Closed-walk bounds for the Kitaev model on a modulated star lattice, K = (1, 3, 2)

Spins 1/2, with their three Pauli matrices Γ, sit on an infinite star lattice with a periodic pattern of couplings. Its 2D cell has six sites (A1 to A3, B1 to B3), and B2(0,1) is B2 shifted by (0,1) cells. Each cell's nine bonds form three symmetry classes:
class 1, K₁ = 1: A1–A2, A1–A3, A2–A3 (making triangles)
class 2, K₂ = 3: B1–B2, B1–B3, B2–B3 (making triangles)
class 3, K₃ = 2: A1–B1, A2–B2(0,1), A3–B3(1,0) (making dimers)
A site uses a different Γ for each of its bonds in H = Σ K ΓᵢΓⱼ. Bound the ground-state energy per site, e, without assuming a flux sector.

Bounds are rounded outwards (lower ones down, upper ones up), and any percentage after “over” down. Gaps come from the printed bounds.

Kitaev's mapping turns H into free Majorana fermions with conserved bond signs uᵢⱼ = −uⱼᵢ = ±1. For the best signs, e = −⟨|ε|⟩/2, averaged over the eigenvalues ε of Mᵢⱼ = iKuᵢⱼ. Row sums show |ε| ≤ 8. The moments μₙ = ⟨εⁿ⟩ count closed walks, and odd loops cancel against their reverses. Let w₁, w₂, w₃, w₄, w₅ be the mean product of iu around these loops, from −1 (π flux) to 1:
w₁: A1–A3–B3(1,0)–B2(1,0)–A2(1,−1)–A1(1,−1)–B1(1,−1)–B3(1,−1)–A3(0,−1)–A2(0,−1)–B2–B1, one dodecagon a cell
w₂: A1–A3–B3(1,0)–B1(1,0)–B2(1,0)–A2(1,−1)–A1(1,−1)–B1(1,−1)–B3(1,−1)–A3(0,−1)–A2(0,−1)–B2–B3–B1, three 14-site loops a cell
w₃: A1–A2–A3–B3(1,0)–B2(1,0)–A2(1,−1)–A1(1,−1)–B1(1,−1)–B3(1,−1)–A3(0,−1)–A2(0,−1)–B2–B3–B1, six 14-site loops a cell
w₄: A1–A2–A3–B3(1,0)–B2(1,0)–A2(1,−1)–A1(1,−1)–B1(1,−1)–B2(1,−1)–B3(1,−1)–A3(0,−1)–A2(0,−1)–B2–B1, three 14-site loops a cell
w₅: A1–A2–B2(0,1)–B1(0,1)–A1(0,1)–A3(0,1)–B3(1,1)–B2(1,1)–A2(1,0)–A3(1,0)–A1(1,0)–B1(1,0)–B3(1,0)–A3, three 14-site loops a cell
With ΣK² = 6 at A1 and 22 at B1,
  μ₂ = 14
  μ₄ = 422
  μ₆ = 14410
  μ₈ = 503126
  μ₁₀ = 17653514
  μ₁₂ = 620499286 + 6912w₁
  μ₁₄ = 21833952266 + 919296w₁ + 217728w₂ + 145152w₃ + 72576w₄ + 24192w₅
  μ₁₆ = 769034690390 + 77165568w₁ + 30357504w₂ + 20238336w₃ + 10119168w₄ + 3373056w₅ + 1575936v
where −1 ≤ v ≤ 1 averages the 15 further loops a cell that 16 steps can trace.

Cauchy–Schwarz gives e ≥ −√μ₂/2 ≥ −1.8709. An even polynomial that touches t = |ε| from above at 2 and 6 uses more:
  10944 + 3760t² − 92t⁴ + t⁶ − 12288t = (t − 2)²(t − 6)²(76 + 16t + t²) ≥ 0.
Averaging gives 12288⟨|ε|⟩ ≤ 39170 for any flux. So e ≥ −19585/12288 > −1.5939.

For a trial sector, take u = 1 along each bond as listed, but −1 on A3–B3(1,0), repeated in every cell. Then w₁ = −1, w₂ = 1, w₃ = 1, w₄ = 1 and w₅ = 1, and this sector has μ₄ = 422 and μ₆ = 14410. Hölder's inequality gives e ≤ −√(μ₂³/μ₄)/2 ≤ −1.2749, and polynomials under |ε| of degree 8, 12, 16, 20 and 60 give −1.4778, −1.4928, −1.5255, −1.5350 and −1.5485. An uncertified band sum is −1.5485.

Any even polynomial above |ε| on [0, 8] bounds e from below once every loop is given its worst flux. A linear program picks one of each degree, and Sturm's theorem checks it. The last two columns describe the uncertified optimum.
degree | loop types | e ≥ | relative gap to −1.5485 | touches at t | w₁, w₂, w₃, w₄
2 | 0 | −1.8709 | 21% | 3.7 | –
4 | 0 | −1.7435 | 13% | 3.1, 8.0 | –
6 | 0 | −1.5898 | 2.7% | 1.7, 5.9 | –
8 | 0 | −1.5857 | 2.4% | 1.7, 5.8, 8.0 | –
10 | 0 | −1.5617 | 0.85% | 1.2, 2.9, 5.9 | –
12 | 1 | −1.5574 | 0.57% | 1.1, 2.7, 5.9, 8.0 | −1
14 | 5 | −1.5515 | 0.19% | 1.0, 2.6, 5.8, 6.0 | −1, 1, 1, 1
16 | 9 | −1.5512 | 0.17% | 1.0, 2.5, 5.7, 6.0, 8.0 | −1, 1, 1, 1
18 | 10 | −1.5494 | 0.058% | 0.9, 2.3, 2.9, 5.8, 6.0 | −1, 1, 1, 1
20 | 11 | −1.5493 | 0.052% | 0.9, 2.3, 2.9, 5.8, 6.0 | −1, 1, 1, 1

The best lower bound is the table's entry for degree 20, from a separate polynomial that isn't printed. So −1.5493 ≤ e ≤ −1.5485. At degree 20, and using that two loops' signs can fix a third's, w₂ ≤ 0.18 would force e ≥ −1.5484, so over 59% of those 14-site rings have zero flux; and w₃ ≤ 0.11 would force e ≥ −1.5484, so over 55% of those 14-site rings have zero flux. Only w₁, w₂ and w₃ were tested in this way.